Two-dimensional H, 2.25 bohr off the centre of a cavity of radius 3, odd in x: a lower bound from the local energy, built term by term

An electron moves in the xz plane at distance a from a nucleus A of charge 1, fixed on the z axis at z = −1.125. Its distance from the point B on that axis at z = 1.125 is b, and a hard wall confines it to b ≤ 3. E is the lowest level that is odd in x. In atomic units
  H = −∇²/2 + V, with V = −1/a.
A large variational calculation gives E ≈ 0.364766 (computed). The task is to prove a lower bound without a basis set.

The configurations are |a − b| ≤ 2.25 ≤ a + b with b ≤ 3. Let c = (a² + b² − 5.0625)/(2ab), the cosine of the angle between the directions to A and B. The lowest state is unique and has no nodes beyond those that its symmetry forces, so it is χ times a function of a and b, where χ = x. As ∇²χ = 0, ∇²(χf) = χΔf, where Δf = ∇²f + 2∇χ·∇f/χ. Then
  |∇a|² = 1, |∇b|² = 1, ∇a·∇b = c, Δa = 3/a, Δb = 3/b.

The local energy of φ = χ exp(−S) is
  W = Hφ/φ = V + ΔS/2 − |∇S|²/2.
For any state ψ of this form, integration by parts gives ⟨ψ|H − W|ψ⟩ = ∫|∇ψ − ψ∇φ/φ|²/2 ≥ 0, so E ≥ inf W (Barta's inequality). Here S must be finite inside the region. It may have cusps, but no kink across a line, which would add a delta function to W. W is concave in the coefficients of S, so optimizing them is a convex problem with one constraint for each configuration, and only a few constraints are active. Adding a multiple of f to S changes W at the rate Δf/2 − ∇S·∇f. It can raise the best bound by at most its coefficient times the sum of these rates, weighted by the active constraints' Lagrange multipliers. Limits are for ε → 0⁺. Where W diverges, the constraint is that its leading coefficient is not negative, and the rates are those of that coefficient. The rates use the printed coefficients. Multipliers and optimized values are only computed. The multipliers add up to 1, apart from those where W diverges, and negligible ones are left out. “Proved” means that W ≥ the bound, with its denominators cleared, was verified rigorously for all configurations by Bernstein subdivision. Proved bounds are rounded down, and the gaps and their percentages come from the bounds and E as printed.

Start with S = αa + β ln(9 − b²), for which
  W = (3α − 2)/(2a) − α²/2 − 4β/(9 − b²) + 2αβbc/(9 − b²) − 2(β² + β)b²/(9 − b²)².
With β = −0.9 and α = 0.67, E ≥ 0.04 is proved, which leaves a gap of 0.32 to the computed E.
At the optimum, the active constraints are:
  (1) a = 4.25, b = 2 (on the axis, on the side of B): W = −α²/2 + 4αβ/5 − 8β²/25 + 6α/17 − 28β/25 − 4/17, multiplier 1
  (2) a = ε, b = 2.25 + ε (at A): εW → 3α/2 − 1, multiplier 0.7
Constraint (1) lies on a = 2.25 + b, where
  W = 2(3α − 2)/(9 + 4b) − 4β/(9 − b²) − 2βb²/(9 − b²)² − (α − 2βb/(9 − b²))²/2.

Each new term comes from a scan of simple ones, with constants sized from the variational wave function. Every candidate in turn is added, with all the coefficients roughly optimized, and one is picked by how much of the gap it closes, with a penalty for a long Δf. The other candidates shown are sampled afterwards, favouring those that gain, but leaving out any that beat it or nearly tie. Pairs of the candidates shown are tried too, though some may be skipped. A pair is kept only if it looks clearly better than those tried that include the term picked and have no tiny coefficient. The search also tries dropping a term that it added earlier, or changing any constant in it. These tries are reported only when they are adopted.

Round 1. About 45 candidates are tried for a term γf, including these:
  f = a²/(20 + a²), Δf = 3200/(20 + a²)³.
  f = (a² − b²)², Δf = 81/2.
  f = a/(14 − b²), Δf = 3/(a(14 − b²)) + 8a/(14 − b²)² + 4bc/(14 − b²)² + 8ab²/(14 − b²)³.
  f = a²b², Δf = 8a² + 8b² + 8abc.
With all the coefficients optimized again:
  f | rates at (1), (2) | weighted sum | best γ | bound
  a²/(20 + a²) | −0.13, 0 | −0.13 | −2.4 | 0.16
  (a² − b²)² | −160, 0 | −160 | −0.0030 | 0.21
  a/(14 − b²) | −0.062, 0.17 | 0.057 | 0.95 | 0.08
  a²b² | −25, 0 | −25 | −0.00031 | 0.05
Keep (a² − b²)², so that S = αa + β ln(9 − b²) + γ(a² − b²)².
With γ = −0.003, β = −1 and α = 0.67, E ≥ 0.209 is proved, which leaves a gap of 0.16.
At the optimum, the active constraints are:
  (1) a = 2.81, b = 1.6 (on the side of B): multiplier 1
  (2) a = 0.75, b = 3 − ε (at the wall, on the axis, on the side of A): ε²W → −β²/2 − β/2, multiplier 0.6
  (3) a = ε, b = 2.25 + ε (at A): εW → 3α/2 − 1, multiplier 0.21

Round 2. About 40 candidates are tried for a term δf, including these:
  f = a²/(5 + a²), Δf = 200/(5 + a²)³.
  f = b, Δf = 3/b. It makes εW → 3δ/2 at a = 2.25 + ε, b = ε, so δ ≥ 0.
  f = a²/(1 + a), Δf = 8/(1 + a) − 7a/(1 + a)² + 2a²/(1 + a)³.
  f = ln(39 + a² − b²), Δf = −81/(4(39 + a² − b²)²).
  f = b³, Δf = 15b.
  f = a⁴, Δf = 24a².
With all the coefficients optimized again:
  f | rates at (1), (2), (3) | weighted sum | best δ | bound
  a²/(5 + a²) | −0.097, 0, 0 | −0.097 | −0.87 | 0.258
  b | 0.044, 0, 0 | 0.044 | no gain (meaning under about 1% of what is left to gain)
  a²/(1 + a) | −0.28, 0, 0 | −0.28 | −0.097 | 0.220
  ln(39 + a² − b²) | −0.048, 0, 0 | −0.048 | −0.73 | 0.232
  b³ | 5.1, 0, 0 | 5.1 | 0.0029 | 0.221
  a⁴ | 19, 0, 0 | 19 | 0.00037 | 0.215
Keep a²/(5 + a²), so that S = αa + β ln(9 − b²) + γ(a² − b²)² + δa²/(5 + a²).
With δ = −0.9, γ = −0.003, β = −1 and α = 0.78, E ≥ 0.255 is proved, which leaves a gap of 0.11.
At the optimum, the active constraints are:
  (1) a = 2.96, b = 1.56 (on the side of B): multiplier 0.7592
  (2) a = 1.25, b = 1 (between A and B): multiplier 0.24
  (3) a = 0.3, b = 2.55 (on the axis, on the side of A): multiplier 0.0008
  (4) a = 0.75, b = 3 − ε (at the wall, on the axis, on the side of A): ε²W → −β²/2 − β/2, multiplier 0.75

Round 3. About 40 candidates are tried for a term ηf, including these:
  f = a²/(20 + a²).
  f = a/(29 − b²), Δf = 3/(a(29 − b²)) + 8a/(29 − b²)² + 4bc/(29 − b²)² + 8ab²/(29 − b²)³.
  f = b², Δf = 8.
  f = ab, Δf = 3a/b + 3b/a + 2c. It makes εW → 27η/8 at a = 2.25 + ε, b = ε, so η ≥ 0.
  f = ln(39 + a² − b²).
  f = a²b².
  f = a/(11 − b²), Δf = 3/(a(11 − b²)) + 8a/(11 − b²)² + 4bc/(11 − b²)² + 8ab²/(11 − b²)³.
With all the coefficients optimized again:
  f | rates at (1), (2), (3), (4) | weighted sum | best η | bound
  a²/(20 + a²) | −0.0485, 0.132, 0.122, 0 | −0.0050 | −0.91 | 0.260
  a/(29 − b²) | −0.0015, 0.039, 0.11, 0 | 0.0083 | 2.5 | 0.274
  b² | 1.3, 4.5, −9.0, 0 | 2.1 | 0.0067 | 0.265
  ab | 0.47, 2.1, 6.7, 0 | 0.87 | 0.0095 | 0.262
  ln(39 + a² − b²) | −0.051, −0.035, 0.34, 0 | −0.047 | −0.57 | 0.272
  a²b² | 22, 5.4, 18, 0 | 18 | 0.00075 | 0.267
  a/(11 − b²) | 0.091, 0.14, 0.75, 0 | 0.10 | 0.031 | 0.260
Some of their pairs, including the one that looked best, as ηf + ζg:
  f | g | best η, ζ | bound
  a/(29 − b²) | a²b² | 10, −0.0027 | 0.281
  a²/(20 + a²) | ln(39 + a² − b²) | −0.88, −0.63 | 0.279
  ln(39 + a² − b²) | a/(11 − b²) | −2.0, 0.39 | 0.289
  ln(39 + a² − b²) | a²b² | −0.45, 0.00047 | 0.273
Keep ln(39 + a² − b²) and a/(11 − b²), so that S = αa + β ln(9 − b²) + γ(a² − b²)² + δa²/(5 + a²) + η ln(39 + a² − b²) + ζa/(11 − b²).
With ζ = 0.4, η = −2, δ = −1, γ = −0.0024, β = −0.746 and α = 0.87, E ≥ 0.286 is proved, which leaves a gap of 0.079.
At the optimum, the active constraints are:
  (1) a = 2.75, b = 1.73 (on the side of B): multiplier 0.741
  (2) a = 1.26, b = 1.53 (on the side of A): multiplier 0.19
  (3) a = 0.38, b = 2.63 (on the axis, on the side of A): multiplier 0.06
  (4) a = 4.22, b = 2.86 (on the side of B): multiplier 0.009

Round 4. About 40 candidates are tried for a term κf, including these:
  f = ln(14 + a² − b²), Δf = −81/(4(14 + a² − b²)²).
  f = b⁴/(1 + a), Δf = 24b²/(1 + a) − 3b⁴/(a(1 + a)²) − 8b³c/(1 + a)² + 2b⁴/(1 + a)³.
  f = b. It makes εW → 3κ/2 at a = 2.25 + ε, b = ε, so κ ≥ 0.
  f = a/(29 − b²).
With all the coefficients optimized again:
  f | rates at (1), (2), (3), (4) | weighted sum | best κ | bound
  ln(14 + a² − b²) | −0.089, −0.041, 1.6, −0.51 | 0.018 | 2.4 | 0.326
  b⁴/(1 + a) | 3.9, 11, −140, −96 | −4.3 | −0.0074 | 0.308
  b | −0.072, 0.62, −2.3, −6.6 | −0.13 | no gain
  a/(29 − b²) | −0.0015, 0.036, 0.051, −0.61 | 0.0033 | 6.0 | 0.303
Some of their pairs, including the one that looked best, as κf + νg:
  f | g | best κ, ν | bound
  ln(14 + a² − b²) | a/(29 − b²) | 2.4, 1.5 | 0.328
  b⁴/(1 + a) | a/(29 − b²) | −0.0070, 6.2 | 0.334
  ln(14 + a² − b²) | b⁴/(1 + a) | 2.0, −0.0012 | 0.327
Keep b⁴/(1 + a) and a/(29 − b²), so that S = αa + β ln(9 − b²) + γ(a² − b²)² + δa²/(5 + a²) + η ln(39 + a² − b²) + ζa/(11 − b²) + κb⁴/(1 + a) + νa/(29 − b²).
With ν = 6, κ = −0.007, ζ = −0.05, η = −1.6, δ = −0.16, γ = −0.0005, β = −0.997 and α = 0.39, E ≥ 0.333 is proved, which leaves a gap of 0.032.

In all, S = 0.39a − 0.997 ln(9 − b²) − 0.0005(a² − b²)² − 0.16a²/(5 + a²) − 1.6 ln(39 + a² − b²) − 0.05a/(11 − b²) − 0.007b⁴/(1 + a) + 6a/(29 − b²)
gives E ≥ 0.333. The gap is 9.8% of the first one. Optimized, all the terms give 0.334, and leaving out one that was added earlier would give:
  without (a² − b²)²: 0.329
  without a²/(5 + a²): 0.333
  without ln(39 + a² − b²): 0.280
  without a/(11 − b²): 0.333
  without b⁴/(1 + a): 0.303